The 0–0 Franck–Condon factor for ⁷⁴Ge¹H⁻ → ⁷⁴Ge¹H

In the photodetachment of ⁷⁴Ge¹H⁻, each electronic state has a vibrational Hamiltonian H = −B d²/dρ² + V on ρ = r/rₑ > 0, where r is the bond length and z = 1 − 1/ρ. In cm⁻¹, for the reduced mass 0.99427 u, without rotation or electron spin:

⁷⁴Ge¹H⁻ (³Σ⁻): rₑ = 1.628 Å, B = 6.397, V = 111800z² − 58000z³ − 74000z⁴ − 59000z⁵ + 380000z⁶, fitted to CCSD(T)/def2-TZVPPD energies from 1.33 to 2.27 Å.
⁷⁴Ge¹H (²Π): rₑ = 1.592 Å, B = 6.69, V = 137200z² − 39000z³ − 101000z⁴ − 127000z⁵ + 460000z⁶, fitted to CCSD(T)/def2-TZVPP energies from 1.27 to 2.30 Å.

Outside those ranges each V is only made to keep a single well. These rounded numbers define the problem. Use energy bounds to enclose q, the squared overlap in r of the two exact ground states. All claims are about this model, not about experiment.

Bounds, including any figure marked "at least", are rounded outwards (lower ones down, upper ones up), with Eckart's ε − L and α rounded up, and β − L down. Percentages, ratios and ⟨V⟩ (as ε less the kinetic energy) come from the printed numbers, but ε − L for several functions does not.

If a trial state has energy ε, and L ≤ E₀ and ε < β ≤ E₁, then Eckart's inequality limits its angle α from the ground state: sin²α ≤ (ε − L)/(β − L), in radians. A better L is Temple's, ε − σ²/(β − ε), where σ² is the energy variance. Kratzer's potential D(z − η)² supplies a first L, and β, through its levels D(1 − η)²(1 − g/n²), with g = D/B and n = v + ½ + √(g + ¼).

For ⁷⁴Ge¹H⁻, V ≥ 80550z² (g = 12592) gives L = 714, and V ≥ 80000z² gives β = 2105. The state ρ^131.8 exp(−130.4ρ) has kinetic energy 6.397·130.4²/262.6 = 414.225 and ⟨V⟩ ≈ 422.771, so ε ≤ 836.996. Then sin²α ≤ 123/1391, and α ≤ 0.302. Its energy variance is 1185, so Temple's bound is L = 836.060, which gives sin²α ≤ 0.936/1268 and α ≤ 0.0272. On a grid, uncertified, α = 0.0070.

For ⁷⁴Ge¹H, V ≥ 105300z² (g = 15740) gives L = 835, and V ≥ 105000z² gives β = 2471. The state ρ^142.8 exp(−141.6ρ) has kinetic energy 6.69·141.6²/284.6 = 471.322 and ⟨V⟩ ≈ 478.763, so ε ≤ 950.085. Then sin²α ≤ 116/1636, and α ≤ 0.270. Its energy variance is 470.1, so Temple's bound is L = 949.775, which gives sin²α ≤ 0.310/1521 and α ≤ 0.0143. On a grid, uncertified, α = 0.0042.

In r the trial states decay as exp(−80.09828r) and exp(−88.94472r), and peak at 1.6455 and 1.6055 Å. With I(n, k) = Γ(n)/kⁿ their overlap is

I(275.6, 169.043)/√(I(264.6, 160.19656)·I(286.6, 177.88944)) ≈ 0.97853 ≈ cos 0.20759.

Angles between states obey the triangle inequality, so with Temple's bounds the exact states are 0.20759 ± 0.0415 apart, and 0.939 ≤ q ≤ 0.973. The table's later rows mix in neighbouring powers of ρ, equally on both sides, and θ is the angle between the two trial states.

functions | L from | ε − L of ⁷⁴Ge¹H⁻ | α of ⁷⁴Ge¹H⁻ | ε − L of ⁷⁴Ge¹H | α of ⁷⁴Ge¹H | θ | q | width/0.958431 | time
1 | Kratzer | 123 | 0.302 | 116 | 0.270 | 0.2076 | [0.50, 1.00] | 52% | –
1 | Temple | 0.936 | 0.0272 | 0.310 | 0.0143 | 0.20759 | [0.939, 0.973] | 3.5% | 5 ms
3 | Temple | 0.919 | 0.0270 | 0.301 | 0.0141 | 0.20607 | [0.940, 0.974] | 3.5% | 9 ms
5 | Temple | 0.000582 | 0.000678 | 0.00151 | 0.000997 | 0.205378 | [0.9577, 0.9591] | 0.15% | 20 ms
7 | Temple | 0.000113 | 0.000299 | 4.25×10⁻⁵ | 0.000168 | 0.2053746 | [0.95822, 0.95860] | 0.040% | 20 ms
9 | Temple | 9.74×10⁻⁷ | 2.78×10⁻⁵ | 7.42×10⁻⁷ | 2.21×10⁻⁵ | 0.20537452 | [0.958391, 0.958431] | 0.0042% | 30 ms

Three functions gain almost nothing over one. From 1 to 9 functions the sum of Temple's two gaps shrinks 730000-fold, but that of the angles, which go as their square roots, only 830-fold. In the last row ⁷⁴Ge¹H⁻ contributes 56% of the total. Harmonic states exp(−a(r − rₑ)²/2), with a₁ = 49.8797 and a₂ = 56.5038 Å⁻² and centres 0.036 Å apart, would give q = [2√(a₁a₂)/(a₁ + a₂)]·exp(−0.036²a₁a₂/(a₁ + a₂)) ≈ 0.96437, too high by at least 0.0059. Since q > ½, no other level of ⁷⁴Ge¹H can take a larger share than v = 0. The nine functions put the zero-point energies in [836.76168, 836.76169] and [949.99899, 949.99900], so it changes by an amount in [113.2373, 113.2374] cm⁻¹.

Gaps and ratios use the printed bounds unless stated. Intermediate decimals and uncertified values are each rounded from full precision.